Two-dimensional H in an anisotropic trap: finding a lower bound with a short, complete proof

An electron moves in the xz plane at distance r from a charge 1 fixed at the origin, and at distance ρ from the z axis. A harmonic trap centred on the origin has frequency 20 along z and 60 across. E is the ground-state energy. In atomic units
  H = −∇²/2 + V, with V = −1/r + 1800ρ² + 200z².
A large variational calculation gives a computed E, which guides the searches but is not used in the proofs. The task is to prove a lower bound without a basis set, and to find an upper bound.

The configurations are 0 ≤ ρ ≤ r, and V = −1/r + 200r² + 1600ρ². The lowest state is unique and has no nodes, so it is a function of r and ρ². With Δ = ∇², off the axis,
  |∇r|² = 1, |∇ρ|² = 1, ∇r·∇ρ = ρ/r, Δr = 1/r, Δρ = 0.

The local energy of φ = exp(−S) is
  W = Hφ/φ = V + ΔS/2 − |∇S|²/2.
For any state ψ of this form, integration by parts gives ⟨ψ|H − W|ψ⟩ = ∫|∇ψ − ψ∇φ/φ|²/2 ≥ 0, so E ≥ inf W (Barta's inequality). Here S must be finite inside the region. It may have cusps, but no kink across a line, which would add a delta function to W. To be checked by hand, the proof must be short, so allow at most 25 terms in the numerator of W minus a constant, as one fraction in r and ρ. Limits are for ε → 0⁺. Proved bounds are rounded outwards.

A beam search adds simple terms to S one at a time, within that limit, with constants sized from the variational calculation. At each step it keeps up to three forms of S, judged by their gap to the computed E and the length of the numerator, and in all it tries about 190. The steps below retrace the start of the winning form, and show in hindsight that all but the last fall short of the final bound. Each new term is compared with others that are picked afterwards, from those that do clearly worse, or from the best few of those that are too long for the search.

Start with S = αr, for which
  W = (α − 2)/(2r) − α²/2 + 200r² + 1600ρ².
A search over simple configurations finds one that bounds inf W from above.
  At r = 0.1, ρ = 0.05 (at 30° to the axis), W is W₁ = −α²/2 + 5α − 4.
So inf W ≤ W₁ = 17/2 − (α − 5)²/2. Whatever the coefficients, that is at most 9.

Some candidates for a term βf, with all the coefficients optimized (computed):
  f | terms in the numerator | best β | inf W
  ρ²/r | 7 | 0.71 | 7.4
  ρ⁴/r³ | 9 | no gain (meaning under about 1% of what is left to gain)
  ρ⁴/(r³(0.1 + r)) | 26 | no gain
  ρ⁴/r² | 9 | no gain
  ρ²/(r(0.3 + r)) | 19 | 0.23 | 6.2
  ρ⁴/(0.03 + r²) | 28 | no gain
  r(r² − ρ²)/(0.3 + r) | 16 | 10 | 6.7
  r² | 5 | 7.8 | 10.5
Another candidate within the limit, rρ²/(0.05 + r), does better at this step. But the winning form has f = r², for which Δf = 4, so that S = αr + βr² and
  W = (α − 2)/(2r) + 2β + 200r² + 1600ρ² − (α + 2βr)²/2.
A search over simple configurations finds a few that bound inf W from above.
  At r = 1/ε, ρ = 0 (far away, along the axis), ε²W tends to C₁ = 200 − 2β², which must not be negative.
  At r = 0.1, ρ = 0 (along the axis), W is W₁ = −α²/2 − αβ/5 − β²/50 + 5α + 2β − 8.
So inf W ≤ W₁ + C₁/27 = −α²/2 − αβ/5 − 127β²/1350 + 5α + 2β − 16/27 = 3301/216 − (5α + β − 25)²/50 − (4β − 27)²/216. Whatever the coefficients, that is at most 16.

Some candidates for a term γf, with all the coefficients optimized (computed):
  f | terms in the numerator | best γ | inf W
  ρ²/(r(0.3 + r)) | 19 | no gain
  r² − ρ² | 6 | −17 | 26.8
  ρ⁴/r² | 11 | no gain
  r²/(0.3 + r) | 13 | −1.0 | 11.2
  ρ⁴/(0.01 + r²) | 30 | no gain
  ρ⁴/(0.05 + r)² | 28 | no gain
The winning form has f = r² − ρ², for which Δf = 2, so that S = αr + βr² + γ(r² − ρ²).
The winning form has two more terms, ρ²/(0.3 + r)² and r²/(0.3 + r), which raise inf W to about 28.55 (computed). But no short proof is found beyond this step, so stop here.
This step's optimum has α ≈ 2.00, β ≈ 25.3 and γ ≈ −16.9. To leave room to round the coefficients, aim for E ≥ 26.6.

Round the coefficients to fractions one at a time, optimizing the rest again. Repeat with larger denominators, and keep the shortest proof found. With S = 2r + 25r² − 50(r² − ρ²)/3,
  ∂S/∂r = 2 + 50r/3
  ∂S/∂ρ = 100ρ/3
  ΔS = 2/r + 200/3
Multiply W − 26.6 by D = 45r, which is positive, one part at a time:
  D(V − 26.6) = −45 − 1197r + 9000r³ + 72000rρ²
  DΔS/2 = 45 + 1500r
  D|∇S|²/2 = 10r(3 + 25r)² + 1000ρ²(3 + 25r) + 25000rρ²
    = 90r + 1500r² + 3000ρ² + 6250r³ + 50000rρ²
  N = D(W − 26.6) = 213r − 1500r² − 3000ρ² + 2750r³ + 22000rρ²
Put ρ = r − rv, with r ≥ 0 and 0 ≤ v ≤ 1. Then
  N = 213r − 4500r² + 24750r³ + 6000r²v − 44000r³v − 3000r²v² + 22000r³v²
Rounding each coefficient down gives N ≥ Q, where
  Q = rQ₁
  Q₁ = 213 − 4500r + 24700r² + 6000rv − 44000r²v − 3000rv² + 22000r²v²
    Its terms come closest to cancelling near r = 0.28, v = 1, so try simple squares, including some that are small there, and choose among them by linear programming:
    = 200(1 − 11r)²(1 − v)² + 50v(1 − v)(2 − 7r)² + (2 − 7r)²(3 + 50v) + 3(1 − 11r)²/4 + 250r²(1 − v)² + 1/4 + r/2 + 49r²/4
In the final forms, every term is a product of squares and of factors that are nonnegative in the allowed ranges, so W ≥ 26.6 everywhere, and E ≥ 26.6.

For an upper bound, try ψ = P exp(−S), with S = αr and P a polynomial. With the parameters optimized (computed), a constant polynomial gives 39.43. Add up to three more terms, one at a time, for as long as each closes at least 5% of the gap to the computed E and leaves the working short.
For the first of them, eight candidates are tried. The best, and a few of those that do clearly worse, would give:
  ρ²: 35.15
  r² − ρ²: 38.15
  r: 33.20
Keep r.
The other seven are tried for the next term, and are listed in the same way:
  ρ²: 29.87
  ρ⁴: 31.87
  r²: 32.35
Keep ρ².
The other six are tried for the next term, and are listed in the same way:
  r²: 29.82
  r³: 29.86
  ρ⁴: 29.59
Keep ρ⁴.

Take S = 10r and P = 1 + 11r − 39ρ² + 44ρ⁴. By the variational principle E ≤ ⟨WP² + |∇P|²/2⟩/⟨P²⟩, where ⟨X⟩ is the mean of X with weight exp(−2S). Here
  W = V + ΔS/2 − |∇S|²/2 = 4/r − 50 + 200r² + 1600ρ²
  P² = 1 + 22r + 121r² − 78ρ² − 858rρ² + 1609ρ⁴ + 968rρ⁴ − 3432ρ⁶ + 1936ρ⁸
  |∇P|²/2 = 121/2 − 858ρ²/r + 3042ρ² + 1936ρ⁴/r − 13728ρ⁴ + 15488ρ⁶
Averaged over directions, ρ² → r²/2, ρ⁴ → 3r⁴/8, ρ⁶ → 5r⁶/16, ρ⁸ → 35r⁸/128 and ρ¹⁰ → 63r¹⁰/256. The radial integral has the weight r, with r from 0 to ∞. Every integrand is then a polynomial times an exponential, and ∫rⁿ exp(−kr) = n!/kⁿ⁺¹.
With the exact means, ⟨P²⟩ ≈ 3.6003 and ⟨WP² + |∇P|²/2⟩ ≈ 106.71, which proves E ≤ 29.64.

Together, 26.6 ≤ E ≤ 29.64, a window of 3.04.